The ³S terms of h¹⁶ with Coulomb repulsion on a sphere: a test of Hund's first rule by pair counting

16 electrons occupy the 22 states of one l = 5 shell, without spin–orbit coupling. With n_λ the number of pairs of orbital angular momentum λ,
H = 100 n₀ + 24 n₁ + 26 n₂ + n₃ + 4 n₄ − 11 n₅ − 5 n₆ − 16 n₇ − 5 n₈ − 14 n₉ + 21 n₁₀,
scaled and rounded from Coulomb repulsion on a sphere's surface, less its monopole part. Bound E, the lowest of the two ³S terms, and compare it with the term that Hund's rules pick.

Bounds are rounded outwards (lower ones down, upper ones up), the certificate's collected terms down, and the distance to Hund's term up. Gaps and percentages come from the printed numbers.

Hund's term ⁷U occurs once and contains the determinant with m = 5, …, −5 up and m = 5, 4, 3, 2, 1 down. That has n₀ = 5/11, n₁ = 48/11, n₂ = 25/11, n₃ = 413/39, n₄ = 45/11, n₅ = 52/3, n₆ = 65/11, n₇ = 420/17, n₈ = 85/11, n₉ ≈ 33.01 and n₁₀ = 105/11, so, from the unrounded numbers, E(⁷U) ≈ −679.57.

Minimizing ⟨H⟩ over mean n_λ ≥ 0, under conditions that every state obeys, bounds E from below. Of the 120 pairs, spin 1 makes Y = n₁ + n₃ + n₅ + n₇ + n₉ = S(S + 1)/2 + 3·16·14/8 = 85 triplets. L = 0 fixes X = 2 n₁ + 6 n₂ + 12 n₃ + 20 n₄ + 30 n₅ + 42 n₆ + 56 n₇ + 72 n₈ + 90 n₉ + 110 n₁₀ at 0 + 16·14·30 = 6720. So E ≥ −1535.0, at n₆ = 56/3, n₇ = 85 and n₈ = 49/3. The squares of the charge and spin multipoles of rank k ≤ 10 can't be negative: G_k = 16 + 2 Σ R_k n_λ ≥ 0 and G′_k = 48 + 2 (Σ_(λ odd) − 3 Σ_(λ even)) R_k n_λ ≥ 0, with the 6j symbol R_k = 11(−1)^λ{5 5 λ; 5 5 k}. The six holes form pairs too. In a channel of w = 2λ + 1 (singlet) or 3(2λ + 1) (triplet) states, reordering the operators counts h_λ = n_λ + w(1 − 2·16/22) ≥ 0 of them, so n₀ ≥ 5/11, n₁ ≥ 45/11, n₂ ≥ 25/11, n₃ ≥ 105/11, n₄ ≥ 45/11, n₅ ≥ 15, n₆ ≥ 65/11, n₇ ≥ 225/11, n₈ ≥ 85/11, n₉ ≥ 285/11 and n₁₀ ≥ 105/11. With v particles unpaired (the seniority), the quasi-spin Casimir gives n₀ = (16 − v)(8 − v)/44. Only v = 6 occurs here, so n₀ = 5/11.

Each step imposes the violated condition that raises the bound most. Only the closest runners-up are named, and bounds come from the unrounded minima.
1. G₂ = 16 + (390 n₀ + 351 n₁ + 277 n₂ + 176 n₃ + 60 n₄ − 55 n₅ − 149 n₆ − 198 n₇ − 174 n₈ − 45 n₉ + 225 n₁₀)/195 is −99.1 there. Imposing G₂ ≥ 0 gives E ≥ −1010.3, at n₄ ≈ 29.72, n₅ = 844/29, n₆ ≈ 5.28 and n₉ ≈ 55.90. In its place, n₁₀ ≥ 105/11 would give −1256.3, n₁ ≥ 45/11 would give −1371.4 and n₃ ≥ 105/11 would give −1372.8.
2. G₄ = 16 + (234 n₀ + 156 n₁ + 36 n₂ − 69 n₃ − 107 n₄ − 60 n₅ + 36 n₆ + 96 n₇ + 36 n₈ − 108 n₉ + 36 n₁₀)/117 is −76.1 there. Imposing G₄ ≥ 0 gives E ≥ −754.2, at n₃ ≈ 28.15, n₆ ≈ 25.88, n₇ ≈ 24.27, n₉ ≈ 32.59 and n₁₀ ≈ 9.12. In its place, n₁₀ ≥ 105/11 would give −858.2, G′₉ (which was −55) would give −904.4 and n₁ ≥ 45/11 would give −935.2.
3. G₆ = 16 + (13260 n₀ + 3978 n₁ − 5066 n₂ − 5032 n₃ + 2040 n₄ + 5015 n₅ − 1271 n₆ − 4878 n₇ + 4614 n₈ − 1665 n₉ + 225 n₁₀)/6630 is −36.1 there. Imposing G₆ ≥ 0 gives E ≥ −709.6, at n₁ ≈ 14.87, n₃ ≈ 5.86, n₅ ≈ 6.13, n₆ = 35, n₇ ≈ 7.85 and n₉ ≈ 50.30. In its place, n₅ ≥ 15 would give −714.6.
4. Imposing n₀ ≥ 5/11 gives E ≥ −683.0, at n₀ = 5/11, n₁ ≈ 14.18, n₃ ≈ 6.25, n₅ ≈ 6.11, n₆ = 380/11, n₇ ≈ 8.23 and n₉ ≈ 50.24. In its place, G₁₀ (which was −12) would give −691.1.
5. G₁₀ = 16 + (352716 n₀ − 293930 n₁ + 203490 n₂ − 116280 n₃ + 54264 n₄ − 20349 n₅ + 5985 n₆ − 1330 n₇ + 210 n₈ − 21 n₉ + n₁₀)/176358 is −10.4 there. Imposing G₁₀ ≥ 0 gives E ≥ −667.4, at n₀ = 5/11, n₁ ≈ 13.31, n₄ ≈ 16.77, n₅ ≈ 2.30, n₆ ≈ 16.52, n₇ ≈ 23.20, n₉ ≈ 46.20 and n₁₀ ≈ 1.26. In its place, n₁₀ ≥ 105/11 would give −668.3.
6. G′₃ = 48 + (2730 n₀ − 728 n₁ + 1232 n₂ − 43 n₃ − 805 n₄ + 420 n₅ − 1036 n₆ + 56 n₇ + 924 n₈ − 420 n₉ − 900 n₁₀)/455 is −78.0 there. Imposing G′₃ ≥ 0 gives E ≥ −664.6, at n₀ = 5/11, n₁ ≈ 1.67, n₃ ≈ 18.74, n₅ ≈ 18.69, n₆ ≈ 15.44, n₇ ≈ 19.07, n₈ ≈ 7.94, n₉ ≈ 26.84 and n₁₀ ≈ 11.16. In its place, n₂ ≥ 25/11 would give −664.7.
7. Imposing n₂ ≥ 25/11 gives E ≥ −661.9, at n₀ = 5/11, n₁ ≈ 5.08, n₂ = 25/11, n₃ ≈ 15.07, n₅ ≈ 13.64, n₆ ≈ 16.51, n₇ ≈ 16.54, n₈ ≈ 9.68, n₉ ≈ 34.67 and n₁₀ ≈ 6.08. In its place, n₁ ≥ 45/11 would give −664.3.
8. Imposing n₁₀ ≥ 105/11 gives E ≥ −657.0, at n₀ = 5/11, n₁ ≈ 2.63, n₂ = 25/11, n₃ ≈ 14.87, n₅ ≈ 18.65, n₆ ≈ 16.27, n₇ ≈ 18.57, n₈ ≈ 6.45, n₉ ≈ 30.28 and n₁₀ = 105/11. In its place, n₅ ≥ 15 would give −660.5.
9. Imposing n₁ ≥ 45/11 gives E ≥ −643.9, at n₀ = 5/11, n₁ = 45/11, n₂ = 25/11, n₃ ≈ 10.96, n₅ ≈ 22.67, n₆ ≈ 16.50, n₇ ≈ 16.48, n₈ ≈ 6.22, n₉ ≈ 30.80 and n₁₀ = 105/11. In its place, n₄ ≥ 45/11 would give −653.7.
10. G₅ = 16 − (156 n₀ + 78 n₁ − 22 n₂ − 72 n₃ − 40 n₄ + 33 n₅ + 59 n₆ − 6 n₇ − 66 n₈ + 45 n₉ − 9 n₁₀)/78 is −10.5 there. Imposing G₅ ≥ 0 gives E ≥ −639.6, at n₀ = 5/11, n₁ = 45/11, n₂ = 25/11, n₃ ≈ 7.40, n₄ ≈ 9.59, n₅ ≈ 18.67, n₆ ≈ 7.67, n₇ ≈ 24.83, n₈ ≈ 5.47, n₉ ≈ 30.02 and n₁₀ = 105/11. In its place, n₈ ≥ 85/11 would give −640.1.
11. Imposing n₃ ≥ 105/11 gives E ≥ −634.2, at n₀ = 5/11, n₁ = 45/11, n₂ = 25/11, n₃ = 105/11, n₄ ≈ 6.83, n₅ ≈ 17.55, n₆ ≈ 9.87, n₇ ≈ 24.15, n₈ ≈ 6.02, n₉ ≈ 29.67 and n₁₀ = 105/11. In its place, n₈ ≥ 85/11 would give −636.0.
12. Imposing n₈ ≥ 85/11 gives E ≥ −633.7, at n₀ = 5/11, n₁ = 45/11, n₂ = 25/11, n₃ = 105/11, n₄ ≈ 5.52, n₅ ≈ 20.16, n₆ ≈ 9.48, n₇ ≈ 21.90, n₈ = 85/11, n₉ ≈ 29.30 and n₁₀ = 105/11.
Now all 31 hold. For a certificate, subtract the conditions with rounded multipliers, collect terms, and give all 120 pairs the lowest coefficient:
H ≥ H − 5.8422 G₂ − 88.245 h₀ − 15.065 h₂ − 17.216 h₁₀ − 22.114 h₁ − 1.2602 G₅ − 2.451 h₃ − 0.28223 h₈ + 9.8575 (Y − 85) + 0.051762 (X − 6720)
≥ −944.6389 + 2.5910 n₀ + 2.5912 n₁ + 2.5912 n₂ + 2.5914 n₃ + 2.5913 n₄ + 2.5913 n₅ + 2.5912 n₆ + 2.5913 n₇ + 2.5913 n₈ + 2.5913 n₉ + 2.5914 n₁₀
≥ −944.6389 + 120·2.5910 ≥ −633.8. The unrounded certificate, which isn't printed, proves the stronger −633.7.

The best ³S vector in 1,034 determinants, with n_λ ≈ 0.45, 5.02, 2.78, 10.84, 4.91, 17.68, 7.46, 23.71, 8.86, 27.74, 10.53, gives E ≤ −553.9. Its excess of 79.9 over −633.8 comes from the certificate's terms (multiplier times value in the unrounded state), led by 5.8422·4.27 for G₂ (31%), 22.114·0.931 for h₁ (26%), 17.216·0.983 for h₁₀ (21%), 15.065·0.512 for h₂ (10%) and 1.2602·4.78 for G₅ (8%). The linear program (10 ms) leaves a gap of 63% of 125.7, that vector's distance to ⁷U. For O cubic in the fermion operators, O†O + OO† ≥ 0 has no three-body part. These T1 and T2 conditions (0.2 s) raise the bound to −616.5 (gap 50%).
So 63.0 ≤ E − E(⁷U) ≤ 125.7, with the lower bound from the run with T1 and T2, whose own certificate isn't printed. The ³S terms obey Hund's first rule, as is proved from step 5 on.

Lower and upper bounds on the lowest term of each of these types, measured from ⁷U:
term | how many | linear program | + T1, T2 | at most
³S | 2 | 45.8 | 63.0 | 125.7
³P | 24 | 45.7 | 62.8 | 79.9
³D | 27 | 45.5 | 62.5 | 82.4
³F | 46 | 45.1 | 62.1 | 78.0
³G | 46 | 44.7 | 61.5 | 78.2
³H | 60 | 44.2 | 60.9 | 77.4
³I | 56 | 43.6 | 60.0 | 73.2
³K | 65 | 42.9 | 59.1 | 73.5
³L | 57 | 42.0 | 58.0 | 72.3